Density-matrix bounds for H₃S⁺ as its S–H bonds stretch, (8e, 7o)

The model geometry is C3v, with these bond lengths in Å: each S–H 1.36. Angle: H1–S–H2 95°. From there S–H1, S–H2 and S–H3 are set to r = 1.2, 1.36, 1.6, 2, 2.3, 2.7 and 3.4 Å, the pieces moving rigidly. At each point H is the Coulomb Hamiltonian of 8 electrons in the 7 natural orbitals of a ¹A′ CASSCF/def2-SVP solution, with 5 inner orbitals (4 a′, 1 a″) kept full. This finite model is defined by its integrals in double precision, and its lower bounds say nothing about the continuum.

Orbitals at 1.36 Å (Cs labels; main atomic weights):
1 (a′): on S; S 3s 80%, H 1s 14%
2 (a′): σ(S–H); S 3p 76%, H 1s 23%
3 (a′): σ(S–H1); S 3p 55%, H1 1s 28%
4 (a″): σ(S–H2, S–H3); S 3p 55%, H2/H3 1s 42%
5 (a′): σ*(S–H1); S 3p 43%, H1 1s 35%
6 (a″): σ*(S–H2, S–H3); H2/H3 1s 53%, S 3p 43%
7 (a′): σ*(S–H); H 1s 54%, S 3s 19%

E(r) is H's lowest singlet eigenvalue, in millihartree (mEh) from −398.846 hartree. The correlation energy will mean its depth below the restricted Hartree–Fock solution of H that is reached from Φ, the closed-shell determinant of these orbitals with most weight in that state. How do the lower bounds hold up along this path, and do MP2 or coupled cluster fall below them?

Energy bounds are rounded outwards (lower ones down, upper ones up), and MP2, CCSD and CCSD(T) energies towards E. The bounds' gaps, and the percentages that follow, come from the printed numbers.

⟨H⟩ is linear in the one- and two-electron density matrices (the moments), so its minimum under conditions that every state obeys is a lower bound, here certified in interval arithmetic. The minimizing moments are called the optimum. With annihilators a, occupations n = a†a and their total N, ⟨B†B⟩ ≥ 0 for any linear combination B of monomials aa (D), a†a† (Q) or a†a (G). For aaa (T1) or a†aa (T2), the three-electron terms cancel in ⟨B†B + BB†⟩ ≥ 0. The moments are spin-invariant, and obey the sum rules ⟨X(N − 8)⟩ = ⟨XS_z⟩ = 0 for X = 1 or a†a.

Full CI gives the trial state Ψ (¹A′), which is numerically exact, so the gaps below are the lower bounds' own slack.
r | natural occupations | weight of Φ | correlation energy | E ≤
1.2 Å | 1.99 1.98 1.98 1.98 0.02 0.02 0.01 | 0.97 | 45.7 | −3.852
1.36 Å | 1.99 1.98 1.97 1.97 0.03 0.03 0.02 | 0.96 | 55.6 | −56.056
1.6 Å | 1.99 1.96 1.95 1.95 0.05 0.05 0.04 | 0.93 | 77.3 | −9.395
2 Å | 2.00 1.87 1.86 1.86 0.14 0.14 0.13 | 0.81 | 131 | 138.868
2.3 Å | 2.00 1.74 1.74 1.74 0.27 0.26 0.26 | 0.65 | 188 | 225.706
2.7 Å | 2.00 1.48 1.48 1.45 0.55 0.52 0.52 | 0.37 | 289 | 288.612
3.4 Å | 2.00 1.16 1.16 1.14 0.86 0.84 0.84 | 0.12 | 448 | 315.669

Lower bounds, with each gap as a share of the correlation energy:
r | DQ | DQG | DQG+T1 | DQG+T1+T2
1.2 Å | −63.1 (130%) | −12.62 (19%) | −6.86 (6.6%) | −3.913 (0.13%)
1.36 Å | −116.1 (108%) | −63.41 (13%) | −58.31 (4.1%) | −56.116 (0.11%)
1.6 Å | −125.8 (151%) | −16.59 (9.3%) | −11.82 (3.1%) | −9.502 (0.14%)
2 Å | −119 (197%) | 130.53 (6.4%) | 135.86 (2.3%) | 138.495 (0.28%)
2.3 Å | −180 (216%) | 215.18 (5.6%) | 221.40 (2.3%) | 224.911 (0.42%)
2.7 Å | −279 (196%) | 278.23 (3.6%) | 284.17 (1.5%) | 287.651 (0.33%)
3.4 Å | −395 (159%) | 313.27 (0.54%) | 315.302 (0.082%) | 315.570 (0.022%)
mean seconds | 0.1 | 0.2 | 0.4 | 2.2

Next is the DQG optimum, uncertified. An eigenvalue is the least value of a condition's mean square over B with coefficients of norm 1 (– if above −10⁻⁵).
r | DQG gap | largest difference from Ψ's occupations | T1 eigenvalue | T2 eigenvalue | gap closed by T1
1.2 Å | 8.768 | 0.0041 | −0.0065 | −0.0097 | 66%
1.36 Å | 7.354 | 0.0052 | −0.0053 | −0.0077 | 69%
1.6 Å | 7.195 | 0.0082 | −0.0067 | −0.010 | 66%
2 Å | 8.338 | 0.014 | −0.014 | −0.023 | 64%
2.3 Å | 10.526 | 0.013 | −0.022 | −0.037 | 59%
2.7 Å | 10.382 | 0.032 | −0.043 | −0.072 | 57%
3.4 Å | 2.399 | 0.058 | −0.071 | −0.12 | 85%

At 1.36 Å, Ψ has the leading weights |2222000⟩ 0.960, |2202200⟩ 0.0059, |2220020⟩ 0.0059 (digits are occupations of that point's natural orbitals, in order). The DQG optimum violates T2, for example on orbitals 1 [on S], 2 [σ(S–H)] and 7 [σ*(S–H)]. Take B₁ = a†₂↓a₇↓a₁↑ and B₂ = a†₁↓a₇↓a₁↑ (braces are anticommutators).
rounded mean of | Ψ | DQG
{B₁†, B₁} = n₁↑(1−n₂↓)n₇↓ + (1−n₁↑)n₂↓(1−n₇↓) = n₂↓ − n₁↑n₂↓ + n₁↑n₇↓ − n₂↓n₇↓ | 0.0051 | 0.0060
{B₂†, B₂} = n₁↑(1−n₁↓)n₇↓ + (1−n₁↑)n₁↓(1−n₇↓) | 0.0015 | 0.0013
{B₁†, B₂} = −[n₁↑n₇↓ − (1−n₁↑)(1−n₇↓)]a†₁↓a₂↓ = (1 − n₁↑ − n₇↓)a†₁↓a₂↓ | −0.0022 | −0.0036
In the last column the cross term's size exceeds the Cauchy–Schwarz limit √(0.0060×0.0013) = 0.0028. For B = B₁ + 2B₂, ⟨B†B + BB†⟩ = 0.0060 + 4×0.0013 − 4×0.0036 = −0.0032, against 0.0023 in Ψ. Alone, this 2×2 block gives E ≥ −63.34, closing 1.0% of the gap.

That optimum also violates T1, for example on orbitals 1 [on S], 2 [σ(S–H)], 3 [σ(S–H1)], 5 [σ*(S–H1)] and 7 [σ*(S–H)]. Take B₁ = a₇↓a₃↑a₁↑, B₂ = a₅↓a₃↑a₂↑ and B₃ = a₇↓a₃↑a₂↑.
rounded mean of | Ψ | DQG
{B₁†, B₁} = n₁↑n₃↑n₇↓ + (1−n₁↑)(1−n₃↑)(1−n₇↓) = 1 − n₁↑ − n₃↑ − n₇↓ + n₁↑n₃↑ + n₁↑n₇↓ + n₃↑n₇↓ | 0.0062 | 0.0050
{B₂†, B₂} = n₂↑n₃↑n₅↓ + (1−n₂↑)(1−n₃↑)(1−n₅↓) | 0.0033 | 0.0032
{B₃†, B₃} = n₂↑n₃↑n₇↓ + (1−n₂↑)(1−n₃↑)(1−n₇↓) | 0.0035 | 0.0014
{B₁†, B₂} = [n₃↑ + (1−n₃↑)]a†₁↑a†₇↓a₅↓a₂↑ = a†₁↑a†₇↓a₅↓a₂↑ | 0.0000 | 0.0000
{B₁†, B₃} = [n₃↑n₇↓ − (1−n₃↑)(1−n₇↓)]a†₁↑a₂↑ = −(1 − n₃↑ − n₇↓)a†₁↑a₂↑ | 0.0015 | 0.0029
{B₂†, B₃} = [n₂↑n₃↑ − (1−n₂↑)(1−n₃↑)]a†₅↓a₇↓ = −(1 − n₂↑ − n₃↑)a†₅↓a₇↓ | 0.0022 | 0.0021
For B = B₁ + B₂ − 2B₃, the last column gives ⟨B†B + BB†⟩ = 0.0050 + 0.0032 + 4×0.0014 + 2×0.0000 − 4×0.0029 − 4×0.0021 = −0.0062, against 0.0087 in Ψ. Alone, this 3×3 block gives E ≥ −63.38, closing 0.4% of the gap.

At 2.3 Å, where the DQG gap is largest in mEh, Ψ has the leading weights |2222000⟩ 0.651, |2121110⟩ 0.055, |2211101⟩ 0.055. The DQG optimum violates T2, for example on orbitals 2 [σ(S–H1)], 3 [σ(S–H2, S–H3)], 4 [σ(S–H)] and 6 [σ*(S–H1)]. Take B₁ = a†₂↓a₆↑a₄↑, B₂ = a†₃↓a₆↑a₃↑ and B₃ = a†₄↓a₆↑a₂↑.
rounded mean of | Ψ | DQG
{B₁†, B₁} = (1−n₂↓)n₄↑n₆↑ + n₂↓(1−n₄↑)(1−n₆↑) = n₂↓ − n₂↓n₄↑ − n₂↓n₆↑ + n₄↑n₆↑ | 0.134 | 0.140
{B₂†, B₂} = n₃↑(1−n₃↓)n₆↑ + (1−n₃↑)n₃↓(1−n₆↑) | 0.054 | 0.047
{B₃†, B₃} = n₂↑(1−n₄↓)n₆↑ + (1−n₂↑)n₄↓(1−n₆↑) | 0.029 | 0.013
{B₁†, B₂} = −[n₆↑ + (1−n₆↑)]a†₃↓a†₄↑a₃↑a₂↓ = −a†₃↓a†₄↑a₃↑a₂↓ | −0.020 | −0.021
{B₁†, B₃} = −[n₆↑ + (1−n₆↑)]a†₄↑a†₄↓a₂↓a₂↑ = −a†₄↑a†₄↓a₂↓a₂↑ | −0.030 | −0.038
{B₂†, B₃} = −[n₆↑ + (1−n₆↑)]a†₃↑a†₄↓a₃↓a₂↑ = −a†₃↑a†₄↓a₃↓a₂↑ | −0.020 | −0.021
For B = B₁ + B₂ + 2B₃, the last column gives ⟨B†B + BB†⟩ = 0.140 + 0.047 + 4×0.013 − 2×0.021 − 4×0.038 − 4×0.021 = −0.039, against 0.064 in Ψ. Alone, this 3×3 block gives E ≥ 215.29, closing 1.0% of the gap.

That optimum also violates T1, for example on orbitals 2 [σ(S–H1)], 5 [σ*(S–H)] and 6 [σ*(S–H1)]. Take B₁ = a₅↓a₅↑a₂↑ and B₂ = a₆↓a₆↑a₂↑.
rounded mean of | Ψ | DQG
{B₁†, B₁} = n₂↑n₅↑n₅↓ + (1−n₂↑)(1−n₅↑)(1−n₅↓) = 1 − n₂↑ − n₅↑ − n₅↓ + n₂↑n₅↑ + n₂↑n₅↓ + n₅↑n₅↓ | 0.112 | 0.113
{B₂†, B₂} = n₂↑n₆↑n₆↓ + (1−n₂↑)(1−n₆↑)(1−n₆↓) | 0.020 | 0.000
{B₁†, B₂} = [n₂↑ + (1−n₂↑)]a†₅↑a†₅↓a₆↓a₆↑ = a†₅↑a†₅↓a₆↓a₆↑ | 0.030 | 0.035
In the last column B₂ has a mean square of about zero, which by Cauchy–Schwarz leaves no room for such a cross term. For B = B₁ − 3B₂, ⟨B†B + BB†⟩ = 0.113 + 9×0.000 − 6×0.035 = −0.097, against 0.112 in Ψ. Alone, this 2×2 block gives E ≥ 215.27, closing 0.9% of the gap.

At 3.4 Å, Ψ has the leading weights |2222000⟩ 0.123, |2121110⟩ 0.099, |2211101⟩ 0.099. The DQG optimum violates T1, for example on orbitals 2 [σ(S–H1)], 5 [σ*(S–H)] and 6 [σ*(S–H1)]. Take B₁ = a₅↓a₅↑a₂↑ and B₂ = a₆↓a₆↑a₂↑.
rounded mean of | Ψ | DQG
{B₁†, B₁} = n₂↑n₅↑n₅↓ + (1−n₂↑)(1−n₅↑)(1−n₅↓) = 1 − n₂↑ − n₅↑ − n₅↓ + n₂↑n₅↑ + n₂↑n₅↓ + n₅↑n₅↓ | 0.321 | 0.240
{B₂†, B₂} = n₂↑n₆↑n₆↓ + (1−n₂↑)(1−n₆↑)(1−n₆↓) | 0.000 | 0.000
{B₁†, B₂} = [n₂↑ + (1−n₂↑)]a†₅↑a†₅↓a₆↓a₆↑ = a†₅↑a†₅↓a₆↓a₆↑ | 0.005 | 0.077
For B = B₁ − 2B₂, the last column gives ⟨B†B + BB†⟩ = 0.240 + 4×0.000 − 4×0.077 = −0.068, against 0.301 in Ψ. Alone, this 2×2 block, the better of two tried, gives E ≥ 313.34, closing 2.9% of the gap.

MP2, CCSD (iterated from the CISD amplitudes) and CCSD(T) are floating-point values for the same H, on the restricted Hartree–Fock solution that Φ relaxes to. A value below a lower bound is marked with the first rung that shows it. A – means that the method was not run, the reference being too poor, or did not converge. Unmarked values lie above E.
r | HOMO–LUMO gap (hartree) | MP2 | CCSD | CCSD(T)
1.2 Å | 0.89 | 10.1 | −3.64 | −3.785
1.36 Å | 0.84 | −37.5 | −55.902 | −56.009
1.6 Å | 0.71 | 18.3 | −9.210 | −9.321
2 Å | 0.51 | 189.0 | 139.009 | 138.932
2.3 Å | 0.40 | 298.1 | 223.0 < DQG+T1+T2 | 223.0 < DQG+T1+T2
2.7 Å | 0.30 | 393.1 | 223.0 < DQG | 220.6 < DQG
3.4 Å | 0.13 | 480.2 | – | –
CCSD is below this H's exact energy at 2.3 Å and 2.7 Å, at 2.7 Å by at least 287.651 − 223.0 = 64.651 mEh (22% of the correlation energy). CCSD(T) is below this H's exact energy at 2.3 Å and 2.7 Å, at 2.7 Å by at least 287.651 − 220.6 = 67.051 mEh (23% of the correlation energy).

One point's lower bound and another's upper bound enclose E(3.4 Å) − E(1.36 Å), which the trial energies put at 371.725.
conditions | at least | at most | width over that
DQG | 313.27 − (−56.056) = 369.326 | 315.669 − (−63.41) = 379.079 | 2.6%
DQG+T1 | 315.302 − (−56.056) = 371.358 | 315.669 − (−58.31) = 373.979 | 0.71%
DQG+T1+T2 | 315.570 − (−56.056) = 371.626 | 315.669 − (−56.116) = 371.785 | 0.043%
DQG proves that 1.36 Å is the lowest of these points in this orbital space, whereas DQ cannot rule out 1.2 Å, 1.6 Å, 2 Å, 2.3 Å, 2.7 Å or 3.4 Å.